Stability against breakup of t K⁺ μ⁻ μ⁻

Four point charges move in continuous three-dimensional space, with H = Σ pᵢ²/2mᵢ + Σᵢ<ⱼ qᵢqⱼ/rᵢⱼ and ħ = 1. Particles 1 to 4 are t, K⁺, μ⁻, μ⁻, with charges +1, +1, −1, −1 and masses 26.58, 4.672, 1, 1 in muon masses, so that energies are in muonic hartree. Only Coulomb forces act, and nothing decays. E is the bottom of the spectrum, at zero total momentum, with identical particles symmetric in space. Labels such as 13 name groups of particles. Is there a bound state, and by how much?

All bounds are rounded outwards (lower ones down, upper ones up), with T and the required −V rounded up. Percentages come from the printed numbers and, except the first trial function's, are rounded down.

By the HVZ theorem the continuum starts at the lowest breakup into two fragments. A trial energy proves binding only against lower bounds on those. A fragment with no attraction counts as 0, and a pair with attraction −g/r and ν = 1/mᵢ + 1/mⱼ has −g²/(2ν). Triples are bounded below by a verified local energy (Barta) or by their pairs. Upper bounds come from Gaussians or from their own breakups. Rounded outwards:
13 (t μ⁻), 14: g = 1, ν = 1/26.58 + 1, energy [−0.48188, −0.48187]
23 (K⁺ μ⁻), 24: g = 1, ν = 1/4.672 + 1, energy [−0.41185, −0.41184]
123 (t K⁺ μ⁻), 124: [−0.50058, −0.49818], at least 3.3% below its pair 13
134 (t μ⁻ μ⁻): [−0.51027, −0.50753], at least 5.3% below its pair 13
234 (K⁺ μ⁻ μ⁻): [−0.43386, −0.43132], at least 4.7% below its pair 23

The breakups, up to symmetry, are:
fragments | their charges | energy
13 + 24 | 0, 0 | [−0.89373, −0.89371]
134 + 2 | −1, +1 | [−0.51027, −0.50753]
123 + 4 | +1, −1 | [−0.50058, −0.49818]
234 + 1 | −1, +1 | [−0.43386, −0.43132]
12 + 34 | +2, −2 | 0
The lowest is 13 + 24.

A first trial function is exp(−Σ aᵢⱼrᵢⱼ²), with a₁₃ = a₁₄ = 0.12, a₂₃ = a₂₄ = 0.080 and the rest zero. Its kinetic energy is (3/2)Σaν ≈ (3/2)(2 × 0.12 × 1.038 + 2 × 0.080 × 1.214) ≈ 0.665. Each ⟨1/r⟩ is √(8/(πΩ)), where Ω is the pair's resistance in a network of conductances aᵢⱼ: Ω₁₂ = 10.42, Ω₁₃ = Ω₁₄ = 6.667, Ω₂₃ = Ω₂₄ = 8.750, Ω₃₄ = 10.00. The potential energy is 0.4944 − 2 × 0.6180 − 2 × 0.5395 + 0.5046 ≈ −1.316. The total, about −0.651, is 27% short of −0.89373.

Sums of such Gaussians, symmetrized and with every aᵢⱼ locally optimized as a random search adds terms, under a growing cap on their widths, give in ball arithmetic the upper bounds U. Margins are relative, and rounded down.
Gaussians | U | margin below −0.89373 | seconds
1 | −0.770 | −13.9% | 0.05
3 | −0.887 | −0.754% | 0.2
8 | −0.943 | 5.51% | 0.6
20 | −0.95617 | 6.98% | 2.2
60 | −0.95888 | 7.28% | 6.1
200 | −0.95910 | 7.31% | 24

U first passes −0.89373 with eight Gaussians. The system is bound, by at least 0.0653. A separate comparison with the clamped-nuclei curve of H₂ gives E ≥ −1.0319, so the binding energy is at most 0.139.

In the last trial state (⟨1/r⟩ is rounded so as to raise the energy, and ⟨r⟩ is uncertified):
pairs | qᵢqⱼ | ⟨1/r⟩ | ⟨r⟩ | ⟨r⟩ of the pair alone
12 | +1 | 0.49368 | 2.39 | –
13, 14 | −1 | 0.75962 | 2.02 | 1.56
23, 24 | −1 | 0.66942 | 2.22 | 1.82
34 | +1 | 0.44622 | 2.90 | –
Its potential energy is thus V ≤ −1.9181, and its kinetic energy is found to be T ≤ 0.63862/m₁ + 0.45551/m₂ + 0.41880/m₃ + 0.41880/m₄. For other masses the same state, best dilated, gives E ≤ −V²/(4T). That proves binding if it's below each breakup whose fragments don't have opposite charges, since a 1/r tail binds any that do. For example:
change | T | E ≤ | those breakups ≥ | verdict
m₁ × 0.8 | 0.96514 | −0.9529 | −0.8894 (13 + 24) | bound
m₁ × 1.25 | 0.95432 | −0.9638 | −0.8973 (13 + 24) | bound
m₂ × 0.8 | 0.98350 | −0.9352 | −0.8764 (13 + 24) | bound
m₂ × 1.25 | 0.93963 | −0.9788 | −0.9088 (13 + 24) | bound
m₃ × 0.8 | 1.0639 | −0.8645 | −0.8234 (14 + 23) | bound
m₃ × 1.25 | 0.87537 | −1.0507 | −1.0088 (13 + 24) | bound
m₃ and m₄ × 0.8 | 1.1686 | −0.7870 | −0.7299 (13 + 24) | bound
m₃ and m₄ × 1.25 | 0.79161 | −1.1619 | −1.0901 (13 + 24) | bound
At the original masses it's enough that −V ≥ 1.8518 > √(4 × 0.95913 × 0.89373). The repulsions add up to at most 0.9399 and can only raise thresholds, so they could all be 7.0% stronger.

Suppose that only one level of the trial state's symmetry lay below ρ = −0.89373, which isn't proved. With the state's variance of 0.0167 and ρ − U ≥ 0.0653, Temple's inequality would give E ≥ −0.9591093 − 0.0167/0.0653 ≥ −1.215, no better than −1.0319. A further calculation, which weights the residual by the inverse kinetic energy (Lehmann and Goerisch), would give −0.959346. Without the hypothesis, this shows only that some level lies between that value and ρ.